Temple's bound as a function of the coupling for a linear rotor in an axial field

A linear rotor has H = L² + V with V = gP and P = −cos²θ, in units of its rotational constant. E₀ is its lowest energy. Enclose E₀ by explicit functions of a small g ≥ 0.

Bounds are rounded outwards (lower ones down, upper ones up). Percentage gaps come from the rounded numbers as printed.

The ground state has no node, so work among functions of θ alone. Here ∇²ψ = ψ″ + ψ′ cot θ, with weight sin θ. Put c = cos θ ∈ [−1, 1].

At g = 0, φ = 1 has energy 0 and the next level is 2. As
  P + 1 = 1 − c² ≥ 0
the next level stays at or above 2 − g. Averaging over the normalized measure, ⟨cⁿ⁺²⟩/⟨cⁿ⟩ = (n + 1)/(n + 3) and odd moments vanish, so ⟨c²⟩ = 1/3, ⟨c⁴⟩ = 1/5, ⟨c⁶⟩ = 1/7 and ⟨c⁸⟩ = 1/9. Then
  ⟨P⟩ = ⟨−c²⟩ = −1/3
  ⟨P²⟩ = ⟨c⁴⟩ = 1/5
so for g < 3, Temple's inequality puts E₀ between η = −g/3 and η − (4/45)g²/(2 − 2g/3).

The state ψ = (1 + gh)φ with h = c²/6 − 1/18 has ⟨h⟩ = 0 and cancels the first order, leaving (H − η)ψ = g²Rφ with R = (P + 1/3)h = −c⁴/6 + c²/9 − 1/54. Here
  ⟨h²⟩ = ⟨c⁴/36 − c²/54 + 1/324⟩ = 1/180 − 1/162 + 1/324 = 1/405
  ⟨R⟩ = ⟨−c⁴/6 + c²/9 − 1/54⟩ = −1/30 + 1/27 − 1/54 = −2/135
  ⟨hR⟩ = ⟨−c⁶/36 + c⁴/36 − c²/108 + 1/972⟩ = −1/252 + 1/180 − 1/324 + 1/972 = −4/8505
  ⟨R²⟩ = ⟨c⁸/36 − c⁶/27 + c⁴/54 − c²/243 + 1/2916⟩ = 1/324 − 1/189 + 1/270 − 1/729 + 1/2916 = 4/8505
So the squared norm is N = 1 + g²/405, and the form of H − η is q = −2g²/135 − 4g³/8505. With Δ = 2 − 2g/3, Temple's inequality reads (Δq − g⁴⟨R²⟩)/(ΔN − q) ≤ E₀ − η ≤ q/N while ΔN > q, that is
  (−4g²/135 + 76g³/8505 − 4g⁴/25515)/(2 − 2g/3 + 8g²/405 − 2g³/1701) ≤ E₀ − η ≤ (−2g²/135 − 4g³/8505)/(1 + g²/405)
Both sides start with the second-order term −2g²/135.

At three couplings, the last bounds on E₀ and their gap as a share of the second-order term are
g | lower | upper | numerical (uncertified) | size of that term | gap
1/3 | −0.1127759 | −0.1127741 | −0.1127744 | 0.00165 | 0.11%
2/3 | −0.228970 | −0.228938 | −0.228943 | 0.00658 | 0.49%
3/2 | −0.53586 | −0.53472 | −0.53483 | 0.0333 | 3.4%